Testing six moments of two qubits

X, Y, Z are Pauli matrices. Does any state have these means?
  (a) ⟨X₁⟩ = 0, ⟨Z₁⟩ = −0.6, ⟨X₁X₂⟩ = 0, ⟨X₁Z₂⟩ = 0.8, ⟨Y₁Y₂⟩ = −0.8, ⟨Z₁X₂⟩ = −1
  (b) ⟨X₁⟩ = −0.2, ⟨Z₁⟩ = 0.2, ⟨X₁X₂⟩ = −0.6, ⟨X₁Z₂⟩ = 0.8, ⟨Y₁Y₂⟩ = 1, ⟨Z₁X₂⟩ = 0.8
  (c) ⟨X₁⟩ = −0.6, ⟨Z₁⟩ = −0.1, ⟨X₁X₂⟩ = 1, ⟨X₁Z₂⟩ = 0.2, ⟨Y₁Y₂⟩ = −0.4, ⟨Z₁X₂⟩ = 0
  (d) ⟨X₁⟩ = 0.8, ⟨Z₁⟩ = 0, ⟨X₁X₂⟩ = 0, ⟨X₁Z₂⟩ = 1, ⟨Y₁Y₂⟩ = −0.6, ⟨Z₁X₂⟩ = −0.6

(a) For A = x₁ + x₂·X₁ + x₃·Z₁ + x₄·iY₁X₂ + x₅·iZ₁Y₂ with real x, every state has ⟨A†A⟩ = xᵀMx ≥ 0. Here Mᵢⱼ is the real part of ⟨Oᵢ†Oⱼ⟩, for the operators O in A:
  M₁₁ = 1; M₁₂ = ⟨X₁⟩; M₁₃ = ⟨Z₁⟩; M₁₄ = 0; M₁₅ = 0
  M₂₂ = 1; M₂₃ = 0; M₂₄ = −⟨Z₁X₂⟩; M₂₅ = ⟨Y₁Y₂⟩
  M₃₃ = 1; M₃₄ = ⟨X₁X₂⟩; M₃₅ = 0
  M₄₄ = 1; M₄₅ = −⟨X₁Z₂⟩
  M₅₅ = 1
With the given numbers, M = [[1, 0, −0.6, 0, 0], [0, 1, 0, 1, −0.8], [−0.6, 0, 1, 0, 0], [0, 1, 0, 1, −0.8], [0, −0.8, 0, −0.8, 1]]. No principal 2 × 2 minor is negative. Completing squares,
  5xᵀMx = (1/5)(5x₁ − 3x₃)² + (16/5)x₃² + (1/5)(5x₂ + 5x₄ − 4x₅)² + (9/5)x₅².

No square has a negative coefficient, which proves nothing by itself. But the means are those of |↑↑⟩ − |↑↓⟩ + 2|↓↑⟩ + 2|↓↓⟩ (with Z = 1 on ↑), of squared norm 10.

(b) With the given numbers, M = [[1, −0.2, 0.2, 0, 0], [−0.2, 1, 0, −0.8, 1], [0.2, 0, 1, −0.6, 0], [0, −0.8, −0.6, 1, −0.8], [0, 1, 0, −0.8, 1]]. Completing squares,
  5xᵀMx = (1/5)(5x₁ − x₂ + x₃)² + (1/5)(5x₂ − 4x₄ + 5x₅)² + (1/5)(−5x₃ + 3x₄)² − (1/5)(x₂ − x₃)².

The squared forms are independent, so a negative coefficient makes xᵀMx negative for some x, and no state has these means. For example, A = 1 + 3X₁ − Z₁ − iY₁X₂ − 4iZ₁Y₂ demands 28 + 6⟨X₁⟩ − 2⟨Z₁⟩ + 6⟨Z₁X₂⟩ − 24⟨Y₁Y₂⟩ + 2⟨X₁X₂⟩ − 8⟨X₁Z₂⟩ ≥ 0, but 28 + 6·(−0.2) − 2·0.2 + 6·0.8 − 24 + 2·(−0.6) − 8·0.8 = −0.4.

(c) With the given numbers, M = [[1, −0.6, −0.1, 0, 0], [−0.6, 1, 0, 0, −0.4], [−0.1, 0, 1, 1, 0], [0, 0, 1, 1, −0.2], [0, −0.4, 0, −0.2, 1]]. Completing squares,
  10xᵀMx = (2/5)(−3x₁ + 5x₂ − 2x₅)² + (2/5)(5x₃ + 5x₄ − x₅)² + (1/50)(−6x₁ + 5x₃ + 20x₅)² + (2/1775)(71x₁ − 5x₃)² − (75/142)x₃².

No state has these means: A = 3Z₁ − 3iY₁X₂ − iZ₁Y₂ demands 19 − 18⟨X₁X₂⟩ − 6⟨X₁Z₂⟩ ≥ 0, but 19 − 18 − 6·0.2 = −0.2.

(d) With the given numbers, M = [[1, 0.8, 0, 0, 0], [0.8, 1, 0, 0.6, −0.6], [0, 0, 1, 0, 0], [0, 0.6, 0, 1, −1], [0, −0.6, 0, −1, 1]]. Completing squares,
  5xᵀMx = 5x₃² + (1/5)(5x₁ + 4x₂)² + (1/5)(3x₂ + 5x₄ − 5x₅)².

The means pass, and are those of 3|↑↑⟩ − |↑↓⟩ + 3|↓↑⟩ + |↓↓⟩, of squared norm 20.